An exciton screened by a two-dimensional electron gas in a magnetic field

Static Thomas–Fermi screening with length r₀ = 5 gives v = 1/r − ∫₀^∞ e^(−t) dt/√(r² + 25t²). In excitonic units the relative motion in the continuum plane has H = −½∇² + V, with V = −v + 0.125r² for equal masses and zero pseudomomentum in a field B = 1. Enclose E, the lowest level with angular momentum m = 1.

Bounds are rounded outwards (lower ones down, upper ones up), and coefficients so as to raise the parabola. Gaps and percentages come from the printed numbers.

On radial functions, with measure r dr, H = −½(d²/dr² + (1/r)d/dr) + 0.5/r² + V. Near 0, v ≈ 1/r − 0.2 ln(5.615/r), and far out v ≈ 25/r³ − 5625/r⁵. Since V ≥ −1/r, the Coulomb level with no nodes, n = 3/2, gives E ≥ −1²/(2·1.5²) = −2/9. V is concave in r², so it lies below the parabola −0.4726 + 0.1874r² that touches at r = 1.8. Its frequency is ω = √0.3748, so E ≤ −0.4726 + 2ω ≤ 0.7519.

The positive function ψ = r (r + 93)^(2511) exp(−(83/3)r) has
  Hψ/ψ = V − 6889/18 + 1/r + 69511.5/(r + 93) − 3151305/(r + 93)².
Interval arithmetic shows that this exceeds 0.55 everywhere, so by Barta's theorem E does too.
Some values, each from the unrounded v:
r | r·v | V | parabola | Hψ/ψ
0.05 | 0.953 | −19.1 | −0.472 | 1.29
0.2 | 0.865 | −4.32 | −0.465 | 0.996
0.4 | 0.783 | −1.94 | −0.443 | 0.835
0.8 | 0.666 | −0.752 | −0.353 | 0.670
1 | 0.621 | −0.496 | −0.285 | 0.622
2 | 0.462 | 0.269 | 0.277 | 0.572
4 | 0.295 | 1.93 | 2.53 | 1.14
8 | 0.154 | 7.98 | 11.5 | 4.70

Temple's E ≥ ⟨H⟩ − variance/(ρ − ⟨H⟩) needs a floor ρ under all but one level of m = 1. Counting nodes in a staircase below V gives ρ = 1.65. The trial φ = r (1 + (14/15)r)exp(−1.6r) has Hφ = r (1.52 − (448/375)r)exp(−1.6r) + (V + 1/r)φ, so ⟨H⟩ ≈ 0.7239 − 0.4752 + 0.3915 = 0.6402, the first term being kinetic, with variance 0.0594. Subtracting 0.0594/1.01 gives E ≥ 0.581.

Lehmann's and Ritz's bounds from r (1 + (α − 2/3)r)exp(−αr), with a geometric sequence of α chosen afresh in each row. The moments (uncertified) are Ritz's, and the variance is that of the mixture with the highest Temple bound. Gaps are relative to the last ⟨v⟩.
functions | first α | ratio | ⟨r⟩ | ⟨v⟩ | variance | lower | upper | gap/⟨v⟩ | seconds, given the α
1 | 1.6 | – | 1.61 | 0.475 | 0.059 | 0.581 | 0.641 | 0.14 | 0.008
2 | 2 | 1.2 | 1.59 | 0.446 | 0.021 | 0.606 | 0.623 | 0.039 | 0.009
3 | 1.4 | 1.2 | 1.62 | 0.440 | 0.0060 | 0.6140 | 0.6189 | 0.011 | 0.01
5 | 1 | 1.3 | 1.62 | 0.439 | 0.0021 | 0.6166 | 0.6178 | 0.0027 | 0.01
8 | 2 | 1.2 | 1.61 | 0.439 | 1.9e-4 | 0.617452 | 0.617509 | 1.3e-4 | 0.02
12 | 1 | 1.2 | 1.61 | 0.439 | 2.1e-6 | 0.6175017 | 0.6175035 | 4.1e-6 | 0.02
17 | 0.9 | 1.2 | 1.61 | 0.439 | 1.1e-7 | 0.61750315 | 0.61750326 | 2.5e-7 | 0.03

So 0.61750315 ≤ E ≤ 0.61750326. Half of the variance comes from r < 1.5 with one function, and from r < 3.9 with 17. Relative to ⟨v⟩, the earlier lower bounds fall short of the best upper one by 191% (Coulomb) and 15% (Barta).

Some low levels:
m, level | parabola | lower | upper
0, 1 | 0.003 | −1.39901 | −1.39898
1, 1 | 0.7519 | 0.61750 | 0.61751
0, 2 | 1.3258 | 0.79914 | 0.79915
2, 1 | 1.3258 | 1.27173 | 1.27176
1, 2 | 1.864 | 1.68738 | 1.68753
0, 3 | 2.389 | 1.93675 | 1.93741
So 2p lies at least 0.181 below 2s.